Saturation field of competing exchange on a bond-depleted ruby lattice, J = (1, −1)

Spins 1/2 sit on an infinite ruby lattice with 1/4 of its bonds removed. Its 2D cell has six sites (A1 to A3, B1 to B3), and B1(1,−1) is B1 shifted by (1,−1) cells. Each cell's nine bonds form two symmetry classes:
class 1, J₁ = 1: A1–A2, A1–A3, A2–A3 (making triangles)
class 2, J₂ = −1: A1–B1, A1–B2, A2–B1(1,−1), A2–B3, A3–B2(1,0), A3–B3(0,1) (making hexagons)
H = Σ J Sᵢ·Sⱼ − h Σ Sᶻᵢ counts each bond once, with ħ = 1. Bound h*, the least h at which the fully polarized state is a ground state.

Bounds are rounded outwards (lower ones down, upper ones up), and a tiny safety margin can shift even round values. Gaps come from the printed bounds.

Let p₁, p₂ average the singlet projector Π = 1/4 − S·S by class, and n average ν = 1/2 − Sᶻ. A cell's energy exceeds the polarized state's by −3p₁ + 6p₂ + 6hn. Since 0 ≤ Πᵢⱼ ≤ νᵢ + νⱼ, and the antiferromagnetic couplings sum to 2 at A1 and 0 at B1, h* ≤ 2.

Give a magnon, or one flipped spin, the amplitudes u = −4, 7, −4, −3, −2, 3 on A1, A2, A3, B1, B2, B3, changing sign with each step along the second axis. A bond's Π is then (Δu)²/2, and by class Σ(Δu)² is 2 × 11² = 242 and 2 × 1² + 2 × 2² + 2 × 4² = 42. So h* ≥ (242 − 42)/(2 × 103) = 100/103 > 0.970.

This optimized state lies below the polarized one for h under its entry, by interval arithmetic.
state | h* ≥
one magnon, with Bloch phases (120°, −120°) per cell | 0.999
A search for compact bound states of two, three or four magnons found none that beats one magnon.

Spread the coefficients of −3p₁ + 6p₂ + 6hn over a cluster to make an operator W, perhaps with added terms whose weights cancel over equivalent places. If W ≥ 0, then summing its symmetry copies shows that no state lies below the polarized one, so h* ≤ h. Here is one of 12 clusters tried with tuned weights, the best trade-off of bound and simplicity in its size range:
I, A1 with two of its four neighbours and two further sites: A1, A2, A3, B2(1,0), B1(1,−1)
The table has the best h at which a search by Newton's method certified each, to 0.001, with the number of free weights in brackets.
cluster | sites | equal weights | tuned weights | added pair terms | added three-site terms | gap relative to 0.999 | seconds
I | 5 | 1.303 | 1.001 (2) | 1.001 (4) | 1.001 (5) | 0.20% | 0.3

At h = 1.01, number the sites of I from 1 to 5 and share out these weights evenly:
Π, class 1, total −3: −2 over 1–2, 1–3; −1 over 2–3
Π, class 2, total 6: 6 over 2–5, 3–4
ν, A sites, total 3.03: 1.5 over 1; 1.53 over 2, 3
ν, B sites, total 3.03: 3.03 over 4, 5
With 1 to 5 flipped spins, W's lowest levels are 0.0057, 0.88, 2.0, 3.3, 6.1. Interval Cholesky factorization proves W ≥ 0.0057 outside the polarized state, where it vanishes, so h* ≤ 1.01. The table's 1.001 comes from a separate certificate at that h, with the weights tuned to seven decimals.

The best upper bound is the table's entry for I with tuned weights, whose certificate isn't printed. So 0.999 ≤ h* ≤ 1.001. The two sides are only 0.002 apart.